Freezing one spin at a time: a lower bound for a C₁₄H₁₄ dianion with one hexagon in the Hubbard model

The neutral parent is C₁₄H₁₄, with the SMILES [CH2]C(=C)C=Cc1cc([CH2])ccc1C=C. Its 14 carbons, numbered in that order, have one π orbital each, and the 14 bonds are 1–2–3, 4–5–6–7–8–9, 10–11–12–13–14, 2–4, 6–12 and 8–10. The Hamiltonian is H = −t Σ hᵢⱼ + U Σ nᵢ↑nᵢ↓, where hᵢⱼ = Σσ (c†ᵢσ cⱼσ + h.c.) hops along a bond. Here t = 1 and U = 1, so energies are in units of t.

We bound E₀, the lowest energy of this finite lattice model with 16 π electrons, from below using only 14×14 matrices.

Bounds are rounded outwards (lower ones down, upper ones up), unless marked “about”. Gaps and percentages come from the printed numbers.

The Hückel levels are ±2.301, ±1.864, ±1.598, ±1.287, ±0.863, ±0.525 and 0 (twice), so 16 free electrons close a shell below a gap of 0.525. Minimizing the one-body part and the interaction separately gives about −14.88. From above, the best determinant found gives −12.1967 and a matrix-product state of bond dimension 200 gives E₀ ≤ −12.4420, a correlation energy of 0.2453.

Every multiplet has a state with eight electrons of each spin. Write H = H↑ + H↓, where H↑ has the up spins' one-body terms and half of the interaction. The down electrons don't move in H↑ (a Falicov–Kimball model), so its minimum is found by freezing them on eight atoms, raising those by 0.5, and filling the lowest eight levels. H↓ has the same minimum. There are 3,003 patterns, in 2,211 symmetry classes, and all were bounded in interval arithmetic in 0.2 s. These are the lowest eight and the highest two. A bond is cut if just one of its ends holds a frozen electron.

frozen on | equivalent patterns | bonds cut | moving electrons there | energy ≥
{2, 4, 5, 6, 8, 11, 12, 13} | 1 | 8 | 3.61 | −6.5217
{2, 4, 5, 6, 7, 8, 11, 13} | 1 | 9 | 3.63 | −6.5183
{2, 4, 5, 6, 8, 10, 11, 13} | 1 | 9 | 3.64 | −6.5166
{2, 4, 5, 6, 8, 11, 13, 14} | 1 | 10 | 3.66 | −6.5100
{2, 5, 6, 7, 8, 11, 12, 13} | 1 | 8 | 3.63 | −6.5024
{2, 5, 6, 8, 10, 11, 12, 13} | 1 | 8 | 3.65 | −6.4985
{2, 5, 6, 7, 8, 10, 11, 13} | 1 | 9 | 3.65 | −6.4973
{2, 4, 5, 6, 8, 11, 12, 14} | 1 | 9 | 3.67 | −6.4939
{1, 3, 7, 9, 10, 12, 13, 14} | 1 | 9 | 4.61 | −6.0371
{1, 3, 7, 9, 10, 11, 12, 14} | 1 | 9 | 4.61 | −6.0363

With {2, 4, 5, 6, 8, 11, 12, 13} frozen, the filled levels are −1.946, −1.519, −1.265, −0.983, −0.628, −0.251, 0 and 0.070, and the next is 0.824. Before rounding, the filled levels add up to the table's first energy, so E₀ ≥ 2×(−6.5217) = −13.0434. That closes 75% of the distance from −14.88 to the upper bound and leaves 245% of the correlation energy.

Nothing yet makes the frozen and the moving electrons share one density, as the two spins do at Sᶻ = 0 in any multiplet. Adding Σ wᵢ(nᵢ↑ − nᵢ↓) to H↑ and subtracting it from H↓ leaves H unchanged, and keeps the halves mirror images. A moving electron now pays wᵢ and a frozen one −wᵢ. The table gives mean densities per spin and atom for the pattern above, each rounded on its own, and tuned values of w, with w₁ = 0.

equivalent atoms | frozen | moving | trial state | w
1, 3 | 0 | 0.80 | 0.72 | 0
2 | 1 | 0.43 | 0.54 | −0.12
4 | 1 | 0.47 | 0.50 | −0.11
5 | 1 | 0.48 | 0.52 | −0.11
6 | 1 | 0.44 | 0.51 | −0.12
7 | 0 | 0.66 | 0.56 | −0.09
8 | 1 | 0.43 | 0.52 | −0.13
9 | 0 | 0.82 | 0.69 | −0.02
10 | 0 | 0.65 | 0.56 | −0.1
11 | 1 | 0.42 | 0.52 | −0.12
12 | 1 | 0.54 | 0.57 | −0.09
13 | 1 | 0.41 | 0.52 | −0.11
14 | 0 | 0.67 | 0.56 | −0.08

lowest patterns now | bonds cut | filled levels' sum ≥ | Σw over the pattern | energy ≥
{1, 2, 5, 7, 10, 12, 13, 14} | 10 | −6.9662 | −0.7 | −6.2662
{1, 4, 6, 8, 11, 12, 13, 14} | 9 | −7.0252 | −0.76 | −6.2652
{1, 2, 4, 6, 7, 9, 11, 13} | 10 | −6.9538 | −0.69 | −6.2638
{1, 2, 5, 6, 7, 9, 11, 13} | 10 | −6.9533 | −0.69 | −6.2633
{1, 2, 5, 7, 9, 11, 12, 13} | 10 | −6.9227 | −0.66 | −6.2627
{1, 2, 5, 7, 8, 10, 12, 14} | 11 | −6.9827 | −0.72 | −6.2627

So E₀ ≥ 2×(−6.2662) = −12.5324, and the gap shrinks by 85%, to 37% of the correlation energy. For other U and electron numbers N the same steps give:

U | N | a lowest pattern at w = 0 | bonds cut | E₀ ≥ | with tuned w | E₀ ≤ (determinant)
−4 | 16 | {1, 3, 5, 7, 9, 10, 12, 14} | 13 | −40.921 | −40.681 | −38.147
0.5 | 16 | {2, 4, 5, 6, 8, 11, 12, 13} | 8 | −14.905 | −14.631 | −14.531
2 | 16 | {2, 4, 5, 6, 8, 11, 12, 13} | 8 | −9.624 | −8.803 | −7.621
4 | 16 | {2, 4, 5, 6, 8, 11, 12, 13} | 8 | −3.702 | −2.693 | −0.091
8 | 16 | {2, 4, 5, 6, 8, 11, 12, 13} | 8 | 6.223 | 7.251 | 10.501
16 | 16 | {2, 4, 5, 6, 8, 11, 12, 13} | 8 | 23.624 | 24.329 | 27.505
1 | 14 | {1, 3, 4, 6, 8, 11, 13} | 14 | −14.209 | −14.209 | −13.621
1 | 18 | {2, 6, 7, 8, 10, 11, 12, 13, 14} | 5 | −10.839 | −10.187 | −9.895